LiH³⁺ at a bond length of 0.6 in a trap: a lower bound from the local energy, built term by term

An electron moves around two fixed nuclei on the z axis: A, of charge 3, at z = −0.3, and B, of charge 1, at z = 0.3. Its distances are a from A, b from B and r from the origin. A harmonic trap of frequency 3 is centred on the origin. E is the ground-state energy. In atomic units, without the constant Coulomb energy between A and B,
  H = −∇²/2 + V, with V = −3/a − 1/b + 9r²/2.
A large variational calculation gives E ≈ −4.84979 (computed). The task is to prove a lower bound without a basis set.

Use the prolate spheroidal coordinates λ = 5(a + b)/3 and μ = 5(a − b)/3, and let p = λ² − μ², so that λ ≥ 1, −1 ≤ μ ≤ 1 and V = 81(−1 + λ² + μ²)/200 − 40λ/(3p) + 20μ/(3p). The lowest state is unique and has no nodes, so it is a function of λ and μ. With Δ = ∇²,
  |∇λ|² = 100(λ² − 1)/(9p), |∇μ|² = 100(1 − μ²)/(9p), ∇λ·∇μ = 0, Δλ = 200λ/(9p), Δμ = −200μ/(9p).

The local energy of φ = exp(−S) is
  W = Hφ/φ = V + ΔS/2 − |∇S|²/2.
For any state ψ of this form, integration by parts gives ⟨ψ|H − W|ψ⟩ = ∫|∇ψ − ψ∇φ/φ|²/2 ≥ 0, so E ≥ inf W (Barta's inequality). Here S must be finite inside the region. It may have cusps, but no kink across a surface, which would add a delta function to W. W is concave in the coefficients of S, so optimizing them is a convex problem with one constraint for each configuration, and only a few constraints are active. Adding a multiple of f to S changes W at the rate Δf/2 − ∇S·∇f. It can raise the best bound by at most its coefficient times the sum of these rates, weighted by the active constraints' Lagrange multipliers. Limits are for ε → 0⁺. Where W diverges, the constraint is that its leading coefficient is not negative, and the rates are those of that coefficient. The rates use the printed coefficients. Multipliers and optimized values are only computed. The multipliers add up to 1, apart from those where W diverges, and negligible ones are left out. “Proved” means that W ≥ the bound, with its denominators cleared, was verified rigorously for all configurations by Bernstein subdivision. Proved bounds are rounded down, and the gaps and their percentages come from the bounds and E as printed.

Start with S = αλ + βμ, for which
  W = −50α²(λ² − 1)/(9p) − 50β²(1 − μ²)/(9p) + 81(−1 + λ² + μ²)/200 + 20(5α − 6)λ/(9p) + 20(3 − 5β)μ/(9p).
With β = 0.6 and α = 1.25, E ≥ −7.2 is proved, which leaves a gap of 2.4 to the computed E.
At the optimum, the active constraints are:
  (1) λ = 1.48, μ = −1 (on the axis, 0.14 from A): multiplier 0.5
  (2) λ = 1.48, μ = 1 (on the axis, 0.14 from B): multiplier 0.5
Constraint (1) lies on μ = −1, where
  W = −50α²/9 + 81λ²/200 + 20(5β − 3)/(9(λ² − 1)) + 20(5α − 6)λ/(9(λ² − 1)).

Each new term comes from a scan of simple ones, with constants sized from the variational wave function. Every candidate in turn is added, with all the coefficients roughly optimized, and one is picked by how much of the gap it closes, with a penalty for a long Δf. The other candidates shown are sampled afterwards, favouring those that gain, but leaving out any that beat it or nearly tie. Pairs of the candidates shown are tried too, though some may be skipped. A pair is kept only if it looks clearly better than those tried that include the term picked and have no tiny coefficient. The search also tries dropping a term that it added earlier, or changing any constant in it. These tries are reported only when they are adopted.

Round 1. About 60 candidates are tried for a term γf, including these:
  f = λμ⁴, Δf = 200λ(2μ² − 3μ⁴)/(3p).
  f = λμ, Δf = 0.
  f = μ²/(5 + λ), Δf = (200(1 − 3μ²)/(5 + λ) − 200λμ²/(5 + λ)² + 200μ²(λ² − 1)/(5 + λ)³)/(9p).
  f = ln(10 + λ² − μ²), Δf = (400(λ² − μ² − λ⁴ + μ⁴)/(10 + λ² − μ²)² − 200(2 − 3λ² − 3μ²)/(10 + λ² − μ²))/(9p).
  f = μ²/λ, Δf = 200(1/λ − μ²/λ³ − 3μ²/λ)/(9p).
  f = ln(λ), Δf = 100(1/λ² + 1)/(9p).
  f = ln(3 − μ²), Δf = (200(3μ² − 1)/(3 − μ²) + 400(μ⁴ − μ²)/(3 − μ²)²)/(9p).
With all the coefficients optimized again:
  f | rates at (1), (2) | weighted sum | best γ | bound
  λμ⁴ | −55, −55 | −55 | −0.033 | −5.89
  λμ | 14, −14 | 0 | no gain (meaning under about 1% of what is left to gain)
  μ²/(5 + λ) | −2.8, −2.8 | −2.8 | −0.63 | −5.59
  ln(10 + λ² − μ²) | 2.3, 2.3 | 2.3 | 1.0 | −5.29
  μ²/λ | −9.2, −9.2 | −9.2 | −0.18 | −5.80
  ln(λ) | −2.6, −2.6 | −2.6 | −0.17 | −6.76
  ln(3 − μ²) | 9.3, 9.3 | 9.3 | 0.22 | −5.62
Keep ln(10 + λ² − μ²), so that S = αλ + βμ + γ ln(10 + λ² − μ²).
With γ = 1, β = 0.6 and α = 0.86, E ≥ −5.3 is proved, which leaves a gap of 0.45.
At the optimum, the active constraints are:
  (1) λ = 1.98, μ = 1 (on the axis, 0.29 from B): multiplier 0.44
  (2) λ = 1.97, μ = −1 (on the axis, 0.29 from A): multiplier 0.32
  (3) λ = 1, μ = −0.58 (between A and B, 0.13 from A): multiplier 0.24
Constraint (1) lies on μ = 1, where
  W = 81λ²/200 + 100γ/(9(9 + λ²)) + 200γ/(9(9 + λ²)(λ² − 1)) + 200γλ²/(9(9 + λ²)(λ² − 1)) − 200γλ²/(9(9 + λ²)²) + 20(3 − 5β)/(9(λ² − 1)) + 20(5α − 6)λ/(9(λ² − 1)) − 50(α + 2γλ/(9 + λ²))²/9.

Round 2. About 60 candidates are tried for a term δf, including these:
  f = μ³, Δf = 200(μ − 2μ³)/(3p).
  f = μ/λ², Δf = −200μ/(3λ⁴p).
  f = μ⁵, Δf = 1000(2μ³ − 3μ⁵)/(9p).
  f = ln(3 + λ²), Δf = (200(3λ² − 1)/(3 + λ²) + 400(λ² − λ⁴)/(3 + λ²)²)/(9p).
  f = ln(λ).
  f = ln(10 + λ²), Δf = (200(3λ² − 1)/(10 + λ²) + 400(λ² − λ⁴)/(10 + λ²)²)/(9p).
With all the coefficients optimized again:
  f | rates at (1), (2), (3) | weighted sum | best δ | bound
  μ³ | −11, 12, −17 | −5.1 | −0.013 | −5.24
  μ/λ² | 2.6, −2.6, 21 | 5.4 | 0.014 | −5.24
  μ⁵ | −19, 19, −21 | −7.3 | −0.0053 | −5.27
  ln(3 + λ²) | −3.3, −3.3, 8.4 | −0.49 | −0.23 | −5.21
  ln(λ) | −4.2, −4.2, 17 | 0.89 | 0.042 | −5.26
  ln(10 + λ²) | −1.20, −1.17, 3.04 | −0.17 | −0.15 | −5.27
Keep ln(3 + λ²), so that S = αλ + βμ + γ ln(10 + λ² − μ²) + δ ln(3 + λ²).
With δ = −0.2, γ = 1.1, β = 0.6 and α = 0.95, E ≥ −5.23 is proved, which leaves a gap of 0.38.
At the optimum, the active constraints are:
  (1) λ = 1.66, μ = −0.63 (0.31 from A): multiplier 0.66
  (2) λ = 1.15, μ = −0.49 (0.20 from A): multiplier 0.21
  (3) λ = 2.02, μ = 1 (on the axis, 0.31 from B): multiplier 0.13

Round 3. Try other constants in the term ln(10 + λ² − μ²), written as ln(k + λ² − μ²):
  k = 2: −5.93
  k = 5: −5.43
  k = 30: −5.05
  k = 50: −5.02
Keep k = 50, so that S = αλ + βμ + γ ln(50 + λ² − μ²) + δ ln(3 + λ²).
With δ = −0.14, γ = 4.3, β = 0.61 and α = 0.954, E ≥ −5.03 is proved, which leaves a gap of 0.18.
At the optimum, the active constraints are:
  (1) λ = 1.24, μ = −0.6 (0.19 from A): multiplier 0.53
  (2) λ = 2.26, μ = 1 (on the axis, 0.38 from B): multiplier 0.32
  (3) λ = 2.1, μ = −0.7 (0.42 from A): multiplier 0.15

Round 4. About 60 candidates are tried for a term ηf, including these:
  f = 1/(1 + λ + μ), Δf = −200/(9(1 + λ + μ)³(λ + μ)).
  f = ln(0.1 + μ²), Δf = (200(1 − 3μ²)/(0.1 + μ²) + 400(μ⁴ − μ²)/(0.1 + μ²)²)/(9p).
  f = μ³.
  f = ln(1.5 + μ), Δf = (100(μ² − 1)/(1.5 + μ)² − 200μ/(1.5 + μ))/(9p).
  f = 1/(0.5 + λ + μ), Δf = −800/(9(1 + 2λ + 2μ)³(λ + μ)).
  f = λ², Δf = 200(3λ² − 1)/(9p).
With all the coefficients optimized again:
  f | rates at (1), (2), (3) | weighted sum | best η | bound
  1/(1 + λ + μ) | −0.29, 0.71, 1.6 | 0.31 | no gain
  ln(0.1 + μ²) | −11, −4.9, −3.9 | −8.0 | −0.0028 | −5.000
  μ³ | −9.4, −8.1, −1.7 | −7.8 | −0.012 | −4.957
  ln(1.5 + μ) | −2.2, −1.1, 0.047 | −1.5 | −0.032 | −4.987
  1/(0.5 + λ + μ) | 1.7, 0.94, 2.9 | 1.6 | 0.0048 | −5.016
  λ² | 20, −23, −14 | 1.1 | 0.0050 | −5.020
Keep μ³, so that S = αλ + βμ + γ ln(50 + λ² − μ²) + δ ln(3 + λ²) + ημ³.
With η = −0.012, δ = −0.13, γ = 4.2, β = 0.63 and α = 0.944, E ≥ −4.961 is proved, which leaves a gap of 0.11.
At the optimum, the active constraints are:
  (1) λ = 1.26, μ = −0.31 (0.29 from A): multiplier 0.58
  (2) λ = 2.09, μ = −1 (on the axis, 0.33 from A): multiplier 0.41
  (3) λ = 2.1, μ = 1 (on the axis, 0.33 from B): multiplier 0.01

Round 5. Try other constants in the term ln(50 + λ² − μ²), written as ln(k + λ² − μ²):
  k = 10: −5.160
  k = 20: −5.038
  k = 100: −4.927
  k = 300: −4.907
Keep k = 300, so that S = αλ + βμ + γ ln(300 + λ² − μ²) + δ ln(3 + λ²) + ημ³.
With η = −0.012, δ = −0.09, γ = 24, β = 0.633 and α = 0.9305, E ≥ −4.909 is proved, which leaves a gap of 0.059.
At the optimum, the active constraints are:
  (1) λ = 1.25, μ = −0.31 (0.28 from A): multiplier 0.578
  (2) λ = 2.12, μ = −1 (on the axis, 0.34 from A): multiplier 0.42
  (3) λ = 1.3, μ = −1 (on the axis, 0.090 from A): multiplier 0.002

Round 6. About 55 candidates are tried for a term ζf, including these:
  f = ln(1 + λ + μ), Δf = (200(λ − μ)/(1 + λ + μ) + 100(μ² − λ²)/(1 + λ + μ)²)/(9p).
  f = 1/λ², Δf = 200(1/λ² − 3/λ⁴)/(9p).
  f = λμ⁴.
  f = 1/λ, Δf = −200/(9λ³p).
  f = μ⁵.
  f = μ⁴/λ², Δf = 200(2μ²/λ² − μ⁴/λ⁴ − 3μ⁴/λ²)/(3p).
  f = ln(0.5 + λ), Δf = (200λ/(0.5 + λ) − 100(λ² − 1)/(0.5 + λ)²)/(9p).
With all the coefficients optimized again:
  f | rates at (1), (2), (3) | weighted sum | best ζ | bound
  ln(1 + λ + μ) | −0.15, −2.9, 16 | −1.3 | −0.0029 | −4.904
  1/λ² | 0.25, 3.1, 3.6 | 1.5 | 0.0071 | −4.899
  λμ⁴ | 5.3, −34, −75 | −11 | −0.0048 | −4.897
  1/λ | −0.93, 2.7, −0.18 | 0.60 | 0.012 | −4.902
  μ⁵ | −2.1, 16, 81 | 5.7 | 0.0034 | −4.892
  μ⁴/λ² | 2.7, 0.24, −34 | 1.6 | 0.00075 | −4.906
  ln(0.5 + λ) | 2.1, −3.4, 3.2 | −0.21 | −0.017 | −4.904
Keep μ⁵, so that S = αλ + βμ + γ ln(300 + λ² − μ²) + δ ln(3 + λ²) + ημ³ + ζμ⁵.
With ζ = 0.003, η = −0.016, δ = −0.09, γ = 24, β = 0.6332 and α = 0.9294, E ≥ −4.894 is proved, which leaves a gap of 0.044.

So far, S = 0.9294λ + 0.6332μ + 24 ln(300 + λ² − μ²) − 0.09 ln(3 + λ²) − 0.016μ³ + 0.003μ⁵
gives E ≥ −4.894. The gap is 1.9% of the first one. Optimized, all the terms give −4.892, and leaving out one that was added earlier would give:
  without ln(300 + λ² − μ²): −7.0
  without ln(3 + λ²): −4.931
  without μ³: −4.943

The search went further. Those steps are left out, as each gained little or was not proved, but they did lead to a better bound. The best one proved is E ≥ −4.882, which leaves a gap of 0.032, and comes from
  S = 0.9314λ + 0.6406μ + 161.5 ln(2000 + λ² − μ²) − 0.1 ln(3 + λ²) − 0.0185μ³ + 0.003μ⁵ + 0.0017 ln(0.3 + μ²).